Checking a proposed bound for a compass model in a field on the complete bipartite graph of 2 + 3 sites

Each site has a spin ½ with Pauli matrices X, Y, Z, and a string is a product of these. A bound on the lowest eigenvalue E₀ is claimed by adding the numbered lines. Is the proof sound, and is the claim true?
  (a) H = −3Z₁Z₃ − 3X₁X₄ − 3Y₁Y₅ − 3Y₂Y₃ − 3Z₂Z₄ − 3X₂X₅ − X₁ − X₂ − 2X₃ − 2X₄ − 2X₅
    (1) −X₁ ≥ −1
    (2) −X₂ ≥ −1
    (3) −2X₃ ≥ −2
    (4) −3Z₁Z₃ − 3X₁X₄ − 3Y₁Y₅ ≥ −3√3, as these anticommute
    (5) −3Y₂Y₃ − 3Z₂Z₄ − 3X₂X₅ ≥ −3√3, as these anticommute
    (6) −2X₄ ≥ −2
    (7) −X₅ ≥ −1
    Claim: E₀ ≥ −7 − 6√3
  (b) H = −Z₁Z₃ − X₁X₄ + 3Y₁Y₅ + 3X₂X₃ − Y₂Y₄ − Z₂Z₅ − 2Z₁ − 2Z₂ − Z₃ − 2Z₄ − Z₅
    (1) −2Z₁ − Z₁Z₃ − X₁X₄ + 3Y₁Y₅ ≥ −√15, as these anticommute
    (2) −2Z₂ + 3X₂X₃ − Y₂Y₄ ≥ −√14, as these anticommute
    (3) −Z₃ ≥ −1
    (4) −2Z₄ ≥ −2
    (5) −Z₅ ≥ −1
    (6) −Z₂Z₅ ≥ −1
    Claim: E₀ ≥ −5 − √14 − √15

Proved bounds are rounded outwards (lower ones down, upper ones up). Percentages come from the rounded numbers as printed.

(a) Line by line:
(1) (−X₁)² = 1, so the minimum is −1.
(2) (−X₂)² = 1, so the minimum is −1.
(3) (−2X₃)² = 4, so the minimum is −2.
(4) (−3Z₁Z₃ − 3X₁X₄ − 3Y₁Y₅)² = 27, so the minimum is −3√3.
(5) (−3Y₂Y₃ − 3Z₂Z₄ − 3X₂X₅)² = 27, so the minimum is −3√3.
(6) (−2X₄)² = 4, so the minimum is −2.
(7) (−X₅)² = 1, so the minimum is −1.
The left sides add up to H − (−X₅), not to H. With the missing term bounded by its size, the argument proves only E₀ ≥ −1 − 1 − 2 − 3√3 − 3√3 − 2 − 1 − 1 = −8 − 6√3 ≥ −18.3924, against the claimed −7 − 6√3 ≈ −17.3923.

For an upper bound, start from the state with X₁ = X₂ = X₃ = X₄ = X₅ = 1. With c = cos θ and s = sin θ, U = exp(iθG/2) has U†PU = cP + i·sPG if P anticommutes with G. Apply U in turn for
  G = Y₂Z₃, c₁ = 15/17, s₁ = −8/17
  G = Y₁Z₃, c₂ = 12/13, s₂ = 5/13
  G = Y₁Z₅, c₃ = 24/25, s₃ = −7/25
  G = Z₂Y₄, c₄ = 24/25, s₄ = 7/25
Only products of the fixed strings have nonzero means in the starting state, so ⟨Z₁Z₃⟩ = s₂c₃ = 24/65, ⟨X₁X₄⟩ = c₂c₃c₄ = 6912/8125, ⟨Y₁Y₅⟩ = −s₃ = 7/25, ⟨Y₂Y₃⟩ = −s₁c₂c₄ = 2304/5525, ⟨Z₂Z₄⟩ = s₄ = 7/25, ⟨X₂X₅⟩ = c₁c₃c₄ = 1728/2125, ⟨X₁⟩ = c₂c₃ = 288/325, ⟨X₂⟩ = c₁c₄ = 72/85, ⟨X₃⟩ = c₁c₂ = 180/221, ⟨X₄⟩ = c₄ = 24/25, ⟨X₅⟩ = c₃ = 24/25. This gives ⟨H⟩ = −3·(24/65) − 3·(6912/8125) − 3·(7/25) − 3·(2304/5525) − 3·(7/25) − 3·(1728/2125) − 288/325 − 72/85 − 2·(180/221) − 2·(24/25) − 2·(24/25) ≤ −16.2325. That does not contradict the claim.

On any set of mutually anticommuting strings P, Σ⟨P⟩² ≤ 1, because the operator Σ⟨P⟩P has the mean Σ⟨P⟩² and squares to that same number. These inequalities can be added with weights. The weighted sets
  2 × {Z₁Z₃, Y₂Y₃, X₃}
  1 × {Y₂Y₃, Z₂Z₄, X₂}
  2 × {Z₂Z₄, X₄}
  3 × {Y₂Y₃, Z₂Z₄, X₂X₅}
  3 × {Z₁Z₃, X₁X₄, Y₁Y₅}
  1 × {Z₁Z₃, Y₁Y₅, X₁}
  2 × {Y₁Y₅, X₅}
add up to 6⟨Z₁Z₃⟩² + 3⟨X₁X₄⟩² + 6⟨Y₁Y₅⟩² + 6⟨Y₂Y₃⟩² + 6⟨Z₂Z₄⟩² + 3⟨X₂X₅⟩² + ⟨X₁⟩² + ⟨X₂⟩² + 2⟨X₃⟩² + 2⟨X₄⟩² + 2⟨X₅⟩² ≤ 14. By Cauchy–Schwarz, with each squared coupling divided by its coefficient in that sum,
  ⟨H⟩² ≤ 14·(9/6 + 9/3 + 9/6 + 9/6 + 9/6 + 9/3 + 1 + 1 + 4/2 + 4/2 + 4/2) = 280,
so E₀ ≥ −2√70 ≥ −16.7333. The claim is true, though its proof was not sound.

Hence −16.7333 ≤ E₀ ≤ −16.2325, a gap of 3.1% of the trial energy's depth below the spectrum's mean (at 0). Numerically (uncertified) E₀ ≈ −16.3392, so the lower bound has 79% of the slack.

(b) Line by line:
(1) Z₁ and Z₁Z₃ commute, and leave the cross term 2(−2Z₁)(−Z₁Z₃) = 4Z₃. The square is 15 + 4Z₃, so the minimum is −√19, not −√15.
(2) (−2Z₂ + 3X₂X₃ − Y₂Y₄)² = 14, so the minimum is −√14.
(3) (−Z₃)² = 1, so the minimum is −1.
(4) (−2Z₄)² = 4, so the minimum is −2.
(5) (−Z₅)² = 1, so the minimum is −1.
(6) (−Z₂Z₅)² = 1, so the minimum is −1.
The left sides add up to H. With line (1) corrected, the argument proves only E₀ ≥ −√19 − √14 − 1 − 2 − 1 − 1 = −5 − √14 − √19 ≥ −13.1006, against the claimed −5 − √14 − √15 ≈ −12.6146.

For an upper bound, take these blocks side by side (unnormalized, with Z = 1 on ↑):
  3|↑↑⟩ + |↓↓⟩ on sites 1 and 5, with ⟨X₁⟩ = 0, ⟨Z₁⟩ = ⟨Z₅⟩ = 4/5, ⟨Y₁Y₅⟩ = −3/5
  7|↑↑↑⟩ − |↓↑↓⟩ − 2|↓↓↑⟩ on sites 2, 3 and 4, with ⟨Z₂⟩ = 22/27, ⟨Z₃⟩ = 23/27, ⟨X₄⟩ = 0, ⟨Z₄⟩ = 26/27, ⟨X₂X₃⟩ = −14/27, ⟨Y₂Y₄⟩ = 7/27
A term's mean is the product of its parts' means in the blocks. This gives ⟨H⟩ = −(4/5)·(23/27) + 3·(−3/5) + 3·(−14/27) − 7/27 − (22/27)·(4/5) − 2·(4/5) − 2·(22/27) − 23/27 − 2·(26/27) − 4/5 = −529/45 ≤ −11.7555. That does not contradict the claim.

The weighted sets
  2 × {X₂X₃, Z₃}
  4 × {X₂X₃, Y₂Y₄, Z₂}
  3 × {X₁X₄, Y₂Y₄, Z₄}
  2 × {X₂X₃, Y₂Y₄, Z₂Z₅}
  2 × {Z₁Z₃, X₁X₄, Y₁Y₅}
  4 × {X₁X₄, Y₁Y₅, Z₁}
  2 × {Y₁Y₅, Z₅}
add up to 2⟨Z₁Z₃⟩² + 9⟨X₁X₄⟩² + 8⟨Y₁Y₅⟩² + 8⟨X₂X₃⟩² + 9⟨Y₂Y₄⟩² + 2⟨Z₂Z₅⟩² + 4⟨Z₁⟩² + 4⟨Z₂⟩² + 2⟨Z₃⟩² + 3⟨Z₄⟩² + 2⟨Z₅⟩² ≤ 19. By Cauchy–Schwarz,
  ⟨H⟩² ≤ 19·(1/2 + 1/9 + 9/8 + 9/8 + 1/9 + 1/2 + 4/4 + 4/4 + 1/2 + 4/3 + 1/2) = 5339/36,
so E₀ ≥ −12.1781. The claim is true, though its proof was not sound.

Hence −12.1781 ≤ E₀ ≤ −11.7555, a gap of 3.6% of the trial energy's depth below the spectrum's mean (at 0). Numerically E₀ ≈ −11.8994, so the lower bound has 66% of the slack.